Three-photon Rabi model: can a converged truncation be trusted?

A doublet (σz = ±1, σ₊ = σ₋† = |↑⟩⟨↓|) couples to an untruncated oscillator a. In units of a's quantum,
H = a†a + σz + 0.08(a³ + a†³)(σ₊ + σ₋).
Among the states that H connects to |1,↓⟩ (one quantum), the lowest level seems to settle when a few are kept. Is that plateau the sector's ground energy?

Bounds are rounded outwards (lower ones down, upper ones up).

a³σ₊ annihilates |1,↓⟩, and a†³σ₊ and a†³σ₋ alternately generate |1,↓⟩, |4,↑⟩, |7,↓⟩, |10,↑⟩, |13,↓⟩, …. In this chain d(n) = ⟨n|H|n⟩ and β(n) = ⟨n−1|H|n⟩², counting sites from 0.
|6j+1,↓⟩: d(2j) = (6j+1) − 1 = 6j, β(2j) = 0.0064(6j+1)(6j)(6j−1).
|6j+4,↑⟩: d(2j+1) = (6j+4) + 1 = 6j + 5, β(2j+1) = 0.0064(6j+4)(6j+3)(6j+2).
Thus d = 0, 5, 6, 11, 12, 17, 18, 23, … and β = 0, 0.1536, 1.344, 4.608, 10.9824, 21.504, 37.2096, 59.136, ….

Cut after sites 1, 2, 3, 4, 6 and 8, the chain gives the upper bounds −0.03053354, −0.03193927, −0.03204899, −0.03205973, −0.03206135 and −0.03206140.

Further along, a flat wave of alternating sign has about this energy:
n | (d(n) + d(n+1))/2 | β(n+1) | β(n+2) | mean d minus both √β
2 | 8.5 | 4.608 | 10.9824 | 3.04
4 | 14.5 | 21.504 | 37.2096 | 3.76
10 | 32.5 | 229.7856 | 298.368 | 0.0680
20 | 62.5 | 1599.8976 | 1839.552 | −20.4
40 | 122.5 | 11908.7616 | 12801.6 | −99.8
100 | 302.5 | 178034.0736 | 183374.784 | −548
200 | 602.5 | 1403235.9936 | 1424284.224 | −1776

Far out, d grows as 6j and √β as √1.3824·j^(3/2). Put the amplitudes 1, −1, … on the 2 sites from n = 2j, which have one link between them. The energy is (Σd − 2Σ√β)/2:
j | Σd | Σ√β ≥ | energy ≤
5 | 65 | 15.15 | 17.4
25 | 305 | 151.39 | 1.2
50 | 605 | 421.94 | −119.4
100 | 1205 | 1184.58 | −582.0
500 | 6005 | 13165.06 | −10162.5
Its leading term is (0 − 2·√1.3824/2)j^(3/2) ≈ −1.18j^(3/2), which tends to −∞. So H has no lower bound in this sector, and −0.03206140 is not a ground-state energy.

Longer cuts give −0.03206140 after site 12, −5.08 after site 20 and −67 after site 40.